Ising triangular-lattice fragment of six spins with a mode that stretches one bond and shortens another

With Pauli matrices X, Y, Z, and no cut-off on the quanta, whose energy is the unit,
H = h + a†a + gV(a + a†), g = 1,
h = 0.5(X₁ + X₂ + X₃ + X₄ + X₅ + X₆) + 0.5(Z₁Z₂ + Z₁Z₅ + Z₂Z₃ + Z₂Z₄ + Z₂Z₅ + Z₂Z₆ + Z₃Z₄ + Z₃Z₆ + Z₄Z₅),
V = −Z₂Z₅ + Z₃Z₄.
Enclose the lowest energy E.

Bounds are rounded outwards (lower ones down, upper ones up). Gaps come from the printed numbers.

h has the lowest level −3.753. With |A|² = A†A, dropping |a + gV|² leaves h − V² ≥ −6.967, where
V² = 2 − 2Z₂Z₃Z₄Z₅.
The bound ignores the commutators
C = [h, V] = i(Y₂Z₅ + Z₂Y₅ − Y₃Z₄ − Z₃Y₄),
D = [V, C] = −2(X₂ + X₃ + X₄ + X₅),
C†C = 4 + 2(X₂X₅ + X₃X₄) − 2(Y₂Y₃Z₄Z₅ + Y₂Z₃Y₄Z₅ + Z₂Y₃Z₄Y₅ + Z₂Z₃Y₄Y₅).

Eigenstates have ⟨[H, Va]⟩ = ⟨(C − V)a − gV²⟩ = 0. Adding cg times this and its adjoint turns the square into |a + g(1 − c)V − gcC|², and leaves h − g²[(1 + c²)V² − c(1 − c)D + c²C†C]. Its lowest level, a lower bound on E for any c, is at least −6.930 at c = 0.02, −6.916 at 0.03, −6.898 at 0.05, −6.900 at 0.1 and −6.970 at 0.15 (near the best of eleven values tried, 20 ms in all). For c = 0.05 the operator is
h − 1.0025V² + 0.0475D − 0.0025C†C = −2.015 + 0.5(X₁ + X₆) + 0.405(X₂ + X₃ + X₄ + X₅) + 0.5(Z₁Z₂ + Z₁Z₅ + Z₂Z₃ + Z₂Z₄ + Z₂Z₅ + Z₂Z₆ + Z₃Z₄ + Z₃Z₆ + Z₄Z₅) − 0.005(X₂X₅ + X₃X₄) + 0.005(Y₂Y₃Z₄Z₅ + Y₂Z₃Y₄Z₅ + Z₂Y₃Z₄Y₅ + Z₂Z₃Y₄Y₅) + 2.005Z₂Z₃Z₄Z₅.

The adiabatic bound works with the coordinate q = (a + a†)/2 instead. The zero-point energy of an oscillator of frequency κ gives a†a ≥ (1 − κ²)q² − (1 − κ)/2, and what is left can be minimized at each q. The lowest level of h + 2qV is concave in q, so it lies above its chords, and its slope is at most 4 in size. At q = −2.4, −2, …, 2.4 it is at least −11.222, −9.651, −8.097, −6.578, −5.151, −4.022, −3.754, −4.735, −6.177, −7.709, −9.271, −10.847, −12.431. With κ = 0.05 the worst piece is −2.967 − 3.94q + 0.9975q² − 0.475, at q ≈ 1.975, so E ≥ −7.333. A finer and wider grid gives −7.333 at κ = 0.05, and a coherent state at q = 2 gives E ≤ −6.846.

Ritz gives −4.671 with 1 quantum, −5.419 with 2, −6.271 with 4, −6.798 with 8 and −6.8533271 with 16. From below, E ≥ x if every 64×64 pivot Fₙ = h + n − x − (n + 1)g²VFₙ₊₁⁻¹V is positive, where a completed square shows Fₙ ≥ n/2 for large n. With that and Ritz at 34 quanta, E is in [−6.8533361, −6.8533360] (0.2 s). Relative to the shift from h's level (≈ 3.10) the gaps are 3.7% (square), 1.4% (commutator) and 15% (adiabatic).

uncertified means | h | V² | D | C†C
lowest level at c = 0 | −3.18 | 3.79 | 2.18 | 3.63
at c = 0.05 | −3.08 | 3.88 | 1.56 | 3.80
Ritz state, with ⟨a†a⟩ ≈ 3.9 | −2.96 | 3.94 | 0.97 | 4.31

As g varies, with the lower bounds on the left:
g | square | commutator (c) | adiabatic (κ) | E | coherent state
0.25 | −3.886 | −3.846 (0.2) | −3.974 (0.7) | [−3.819, −3.818] | −3.775
0.5 | −4.363 | −4.243 (0.2) | −4.520 (0.3) | [−4.162, −4.161] | −4.096
0.75 | −5.363 | −5.251 (0.1) | −5.643 (0.1) | [−5.188, −5.187] | −5.170
1 | −6.967 | −6.898 (0.05) | −7.333 (0.05) | [−6.854, −6.853] | −6.846
1.5 | −11.844 | −11.808 (0.03) | −12.287 (0.05) | [−11.790, −11.789] | −11.788
2 | −18.798 | −18.777 (0.02) | −19.267 (0) | [−18.767, −18.766] | −18.766